A Delsarte–Yudin test of the axes through an extended cyclic code of length 7 and dimension 4 over GF(3) as a ground state of 1/r on ℝP¹³

N = 81 undirected axes in ℝ¹⁴ act as classical particles. Two at an angle θ have the distance r = sin θ. The energy E sums 1/r over all 3240 pairs, and E₀ is its minimum. The candidate is the axes through the sequences of length 6 over GF(3) that obey the linear recurrence with characteristic polynomial z⁴ + z³ + 2z + 2, each followed by its sum, with each symbol replaced by a vertex of an equilateral triangle centred at 0 and the whole vector normalized.

Bounds are rounded outwards (lower ones down, upper ones up). Unlike other decimals, differences from a bound (also as percentages) use its printed value, and shares of the slack are rounded so that they add up.

Words that differ in w places have the inner product 1 − (3/14)w. The code is linear, and listing it gives each word's partners as 10 at w = 3, 30 at w = 4, 18 at w = 5, 16 at w = 6, 6 at w = 7. For axes these inner products are squared.

With t = cos²θ, a pair has f(t) = 1/(1 − t)^(1/2). The zonal polynomials of ℝP¹³ are P₁ = (14t − 1)/13, P₂ = (96t² − 32t + 1)/65, P₃ = (528t³ − 360t² + 54t − 1)/221, … Decimals are calculated from unrounded values, and then rounded.
t | partners n | f | P₁ | P₂ | P₃
1/196 | 18 | 1.0025608 | −1/14 | 31/2401 | −0.0033203
1/49 | 30 | 1.010363 | −5/91 | 929/156065 | −0.00019642
4/49 | 16 | 1.0434984 | 1/91 | −467/31213 | 0.0058660
25/196 | 10 | 1.0706068 | 11/182 | −3649/156065 | 0.0050973
1/4 | 6 | 1.1547005 | 5/26 | −1/65 | −7/884
So E/N = ½ Σ n f = 41.343615. The candidate's structure factors S_k = 1 + Σ n P_k are S₁ = 0, S₂ = 131949/156065, S₃ = 1.0317, so it's a 1-design. Any configuration's S_k are sums of squares, and for h = Σ c_k P_k,
2E/N = 81c₀ − h(1) + Σ n (f − h) + Σ_(k≥1) c_k S_k.
A bound needs h ≤ f and c₁, c₂, … ≥ 0.

With S₁ = 0 the 80 partners have the mean t = 67/1120, so Jensen's inequality suggests a tangent nearby. At t = 1/15, f = 1.0350983 and f′ = 0.55451697, so the tangent is h = 1.0377389 + 0.51490861 P₁. The slack f − h = (t − 1/15)² f⁽²⁾(ξ)/2 is nonnegative, like every derivative of f. Hence E₀/N ≥ (81c₀ − h(1))/2 ≈ (81 × 1.0377389 − 1.5526475)/2, and
41.2521 ≤ E₀/N ≤ 41.3437.

These bounds differ by 0.0916, which is 26% of the 0.356 saved over random positions. Of the slack, 15.8% comes from t = 1/196, 15.0% from t = 1/49, 0.9% from t = 4/49, 9.5% from t = 25/196 and 58.8% from t = 1/4. The candidate is not a ground state: numerical descent reaches a verified E/N ≤ 41.2696, which is below the candidate's E/N by 0.0740, or 81% of the gap. So 41.2521 ≤ E₀/N ≤ 41.2696.